He in a trap, lowest ³Pᵉ state: from a local energy fitted at a few configurations to a proof

Electrons 1 and 2 move around a fixed nucleus of charge 2. Their distances from it are a and b, and from each other u, and ∇ acts on the coordinates of both. A harmonic trap of frequency 0.8 pulls both towards the nucleus. E is the lowest level with orbital angular momentum 1 and even parity. In atomic units
  H = −∇²/2 + V, with V = −2/a − 2/b + 1/u + 8a²/25 + 8b²/25.
A large variational calculation gives E ≈ 1.53431 (computed). The task is to prove a lower bound without a basis set.

The configurations are |a − b| ≤ u ≤ a + b. The cosines of the triangle's angles at 1, 2 and the nucleus are c₁ = (a² + u² − b²)/(2au), c₂ = (b² + u² − a²)/(2bu) and c = (a² + b² − u²)/(2ab). The Cartesian coordinates x₁, y₁, x₂, y₂ are measured from the nucleus. The lowest state with angular momentum 0 about the z axis is unique and has no nodes beyond those that its symmetry forces, so it is χ times a function of a, b and u that is symmetric in a and b, where χ = x₁y₂ − y₁x₂. As ∇²χ = 0, ∇²(χf) = χΔf, where Δf = ∇²f + 2∇χ·∇f/χ. Then
  |∇a|² = 1, |∇b|² = 1, |∇u|² = 2, ∇a·∇b = 0, ∇a·∇u = c₁, ∇b·∇u = c₂, Δa = 4/a, Δb = 4/b, Δu = 8/u.

The local energy of φ = χ exp(−S) is
  W = Hφ/φ = V + ΔS/2 − |∇S|²/2.
For any state ψ of this form, integration by parts gives ⟨ψ|H − W|ψ⟩ = ∫|∇ψ − ψ∇φ/φ|²/2 ≥ 0, so E ≥ inf W (Barta's inequality). Here S must be finite inside the region. It may have cusps, but no kink across a surface, which would add a delta function to W. It is easy to choose the coefficients that maximize the lowest W on a sample of configurations, but that proves nothing, since the optimum tends to push W down wherever it is not sampled. So minimize W numerically to find a counterexample, a simple configuration where W is lower, add it to the sample, and optimize again. The coefficients are rounded one at a time, optimizing the rest again. Rounding can lower W a little. The final bound is a round number just below inf W, and its gap to E comes from the printed numbers. Where W can diverge, the constraint is that its leading coefficient is not negative. Limits are for ε → 0⁺.

Take S = α(a + b) + βu + γ(a² + b²) + δ(ln(2 + a²) + ln(2 + b²)) + η(a − b)², for which
  W = 2(α − 1)/a + 4η(a − b)/a + 2(α − 1)/b − 4η(a − b)/b + (4β + 1)/u − β² + 10γ + 2η + 8a²/25 + 8b²/25 + 5δ/(2 + a²) − 2δa²/(2 + a²)² + 5δ/(2 + b²) − 2δb²/(2 + b²)² − (α + 2η(a − b) + 2γa + 2δa/(2 + a²))²/2 − (α − 2η(a − b) + 2γb + 2δb/(2 + b²))²/2 − βc₁(α + 2η(a − b) + 2γa + 2δa/(2 + a²)) − βc₂(α − 2η(a − b) + 2γb + 2δb/(2 + b²)).
The last two terms of S were picked by scanning about 30 simple ones, with constants sized from the variational wave function. That scan already optimized S over all configurations, and proved E ≥ 1.487 with
  S = a + b − 0.106u + 0.31(a² + b²) − 0.23(ln(2 + a²) + ln(2 + b²)) − 0.012(a − b)².
Here the coefficients are found again from a sample, and the known optimum's gap to E sets how finely to round, and when to stop.

Begin with a sample of typical configurations, drawn at random from the variational wave function and moved to the nearest points of a coarse grid:
  a = 1.75, b = 0.75, u = 1.5 (58° apart as seen from the nucleus): W ≈ −1.983 + 3.81α + 2.667β + 10γ + 2.529δ − 1.048η − (α + 0.3968β + 2.5γ + 0.6384δ)² − (0.9179β + 0.5534γ + 0.02933δ + 1.107η)² − (0.8329γ + 0.04414δ + 1.666η)²
  a = 3.25, b = 1.75, u = 3 (66° apart as seen from the nucleus): W ≈ 2.935 + 1.758α + 1.333β + 10γ + 1.013δ + 0.4176η − (α + 0.4945β + 5γ + 0.6044δ)² − (0.8692β + 0.6069γ − 0.03519δ + 1.214η)² − (1.372γ − 0.07954δ + 2.744η)²
  a = 2.25, b = 1.25, u = 2.5 (86° apart as seen from the nucleus): W ≈ 0.03111 + 2.489α + 1.6β + 10γ + 1.662δ + 0.5778η − (α + 0.6533β + 3.5γ + 0.6695δ)² − (0.7571β + 0.2818γ − 0.0091δ + 0.5636η)² − (0.9595γ − 0.03098δ + 1.919η)²
  a = 1.875, b = 0.375, u = 1.75 (65° apart as seen from the nucleus): W ≈ −4.66 + 6.4α + 2.29β + 10γ + 2.95δ − 10.8η − (α + 0.371β + 2.25γ + 0.515δ)² − (0.928β + 0.985γ + 0.108δ + 1.97η)² − (1.13γ + 0.124δ + 2.26η)²
  a = 1.25, b = 0.75, u = 1 (53° apart as seen from the nucleus): W ≈ −2.587 + 4.267α + 4β + 10γ + 2.937δ + 0.9333η − (α + 0.4β + 2γ + 0.6436δ)² − (0.9165β + 0.2182γ + 0.0254δ + 0.4364η)² − (0.4499γ + 0.05236δ + 0.8997η)²
  a = 1.85, b = 0.35, u = 2 (111° apart as seen from the nucleus): W ≈ −5.161 + 6.795α + 2β + 10γ + 2.991δ − 11.9η − (α + 0.7432β + 2.2γ + 0.5061δ)² − (0.669β + 0.5454γ + 0.06409δ + 1.091η)² − (1.397γ + 0.1642δ + 2.795η)²

Round 1. The best coefficients for the sample are about η = −0.2, δ = −0.51, γ = 0.41, β = 0.28 and α = 0.454, and the lowest W in it is then 1.702. That is above the computed E, so W must be lower somewhere else.
A counterexample is a = ε + ε², b = ε², u = ε (both at the nucleus, in line on the same side of the nucleus), where
  ε²W → 2α − 2.
With these coefficients that is −1.1, so W → −∞. Add it to the sample.

Round 2. The best coefficients for the sample are about η = −0.12, δ = −1.1, γ = 0.35, β = 0.28 and α = 1.0064, and the lowest W in it is then 1.687. That is above the computed E, so W must be lower somewhere else.
A counterexample is a = 0.5, b = 0.5, u = 1 (in line on opposite sides of the nucleus), where
  W ≈ −6.84 + 8α + 4β + 10γ + 4.247δ + 2η − (α + β + γ + 0.4444δ)².
With these coefficients that is −0.40. Add it to the sample.

Round 3. The best coefficients for the sample are about η = −0.067, δ = −1.1, γ = 0.19, β = 0.126 and α = 1.619, and the lowest W in it is then 1.616. That is above the computed E, so W must be lower somewhere else.
A counterexample is a = 1, b = 1, u = 2 (in line on opposite sides of the nucleus), where
  W ≈ −2.86 + 4α + 2β + 10γ + 2.89δ + 2η − (α + β + 2γ + 0.667δ)².
With these coefficients that is 0.52. Add it to the sample.

Round 4. The best coefficients for the sample are about η = −0.037, δ = −0.006, γ = 0.268, β = −0.15 and α = 1.0004, and the lowest W in it is then 1.519.
A counterexample is a = 1.6, b = 1.6, u = 1.5 (56° apart as seen from the nucleus), where
  W ≈ −0.1949 + 2.5α + 2.667β + 10γ + 1.701δ + 2η − (α + 0.4688β + 3.2γ + 0.7018δ)² − (0.8833β)².
With these coefficients that is 1.304. Add it to the sample.

Round 5. The best coefficients for the sample are about η = −0.022, δ = −0.29, γ = 0.33, β = −0.121 and α = 1.002, and the lowest W in it is then 1.507.
A counterexample is a = 3, b = 3, u = 2 (39° apart as seen from the nucleus), where
  W ≈ 4.927 + 1.333α + 2β + 10γ + 0.6116δ + 2η − (α + 0.3333β + 6γ + 0.5455δ)² − (0.9428β)².
With these coefficients that is 1.339. Add it to the sample.

Round 6. The best coefficients for the sample are about η = −0.017, δ = −0.25, γ = 0.319, β = −0.115 and α = 1.002, and the lowest W in it is then 1.507.
A counterexample is a = 2, b = 2, u = 2 (60° apart as seen from the nucleus), where
  W ≈ 1.06 + 2α + 2β + 10γ + 1.222δ + 2η − (α + 0.5β + 4γ + 0.6667δ)² − (0.866β)².
With these coefficients that is 1.456. Add it to the sample.

Round 7. The best coefficients for the sample are about η = −0.0042, δ = −0.15, γ = 0.292, β = −0.101 and α = 1.001, and the lowest W in it is then 1.505.
A counterexample is a = 1.5, b = 1.5, u = 2 (84° apart as seen from the nucleus), where
  W ≈ −0.7267 + 2.667α + 2β + 10γ + 1.855δ + 2η − (α + 0.6667β + 3γ + 0.7059δ)² − (0.7454β)².
With these coefficients that is 1.466. Add it to the sample.

Round 8. The best coefficients for the sample are about η = −0.006, δ = −0.24, γ = 0.312, β = −0.1 and α = 1.006, and the lowest W in it is then 1.501.
A counterexample is a = 2.5, b = 0.5, u = 2 (in line on the same side of the nucleus), where
  W ≈ −2.22 + 4.8α + 2β + 10γ + 2.546δ − 10.8η − (α + 3γ + 0.5253δ)² − (β + 2γ + 0.08081δ + 4η)².
With these coefficients that is 1.454. Add it to the sample.

Round 9. The best coefficients for the sample are about η = −0.0098, δ = −0.24, γ = 0.312, β = −0.109 and α = 1.004, and the lowest W in it is then 1.497.
A counterexample is a = 2.2, b = 0.6, u = 1.6 (in line on the same side of the nucleus), where
  W ≈ −1.953 + 4.242α + 2.5β + 10γ + 2.513δ − 5.758η − (α + 2.8γ + 0.5759δ)² − (β + 1.6γ + 0.0674δ + 3.2η)².
With these coefficients that is 1.464. Add it to the sample.

Round 10. The best coefficients for the sample are about η = −0.0088, δ = −0.23, γ = 0.311, β = −0.091 and α = 1.004, and the lowest W in it is then 1.492.
A counterexample is a = 1.9, b = 1.9, u = 2.5 (82° apart as seen from the nucleus), where
  W ≈ 0.6051 + 2.105α + 1.6β + 10γ + 1.324δ + 2η − (α + 0.6579β + 3.8γ + 0.6774δ)² − (0.7531β)².
With these coefficients that is 1.475. Add it to the sample.

Round 11. The best coefficients for the sample are about η = −0.013, δ = −0.24, γ = 0.311, β = −0.11 and α = 1.007, and the lowest W in it is then 1.490.
No configuration is much lower now. With S = 1.007(a + b) − 0.11u + 0.311(a² + b²) − 0.24(ln(2 + a²) + ln(2 + b²)) − 0.013(a − b)², the inequality W ≥ 1.485, with its denominators cleared, was verified rigorously for all configurations by Bernstein subdivision. That proves E ≥ 1.485, which leaves a gap of 0.049 to the computed E. This bound is worse than the 1.487 that the scan had already proved. Without rounding, the lowest W in the sample could reach 1.491 (computed). So no coefficients can give more than about that, and the rest of the gap needs more terms.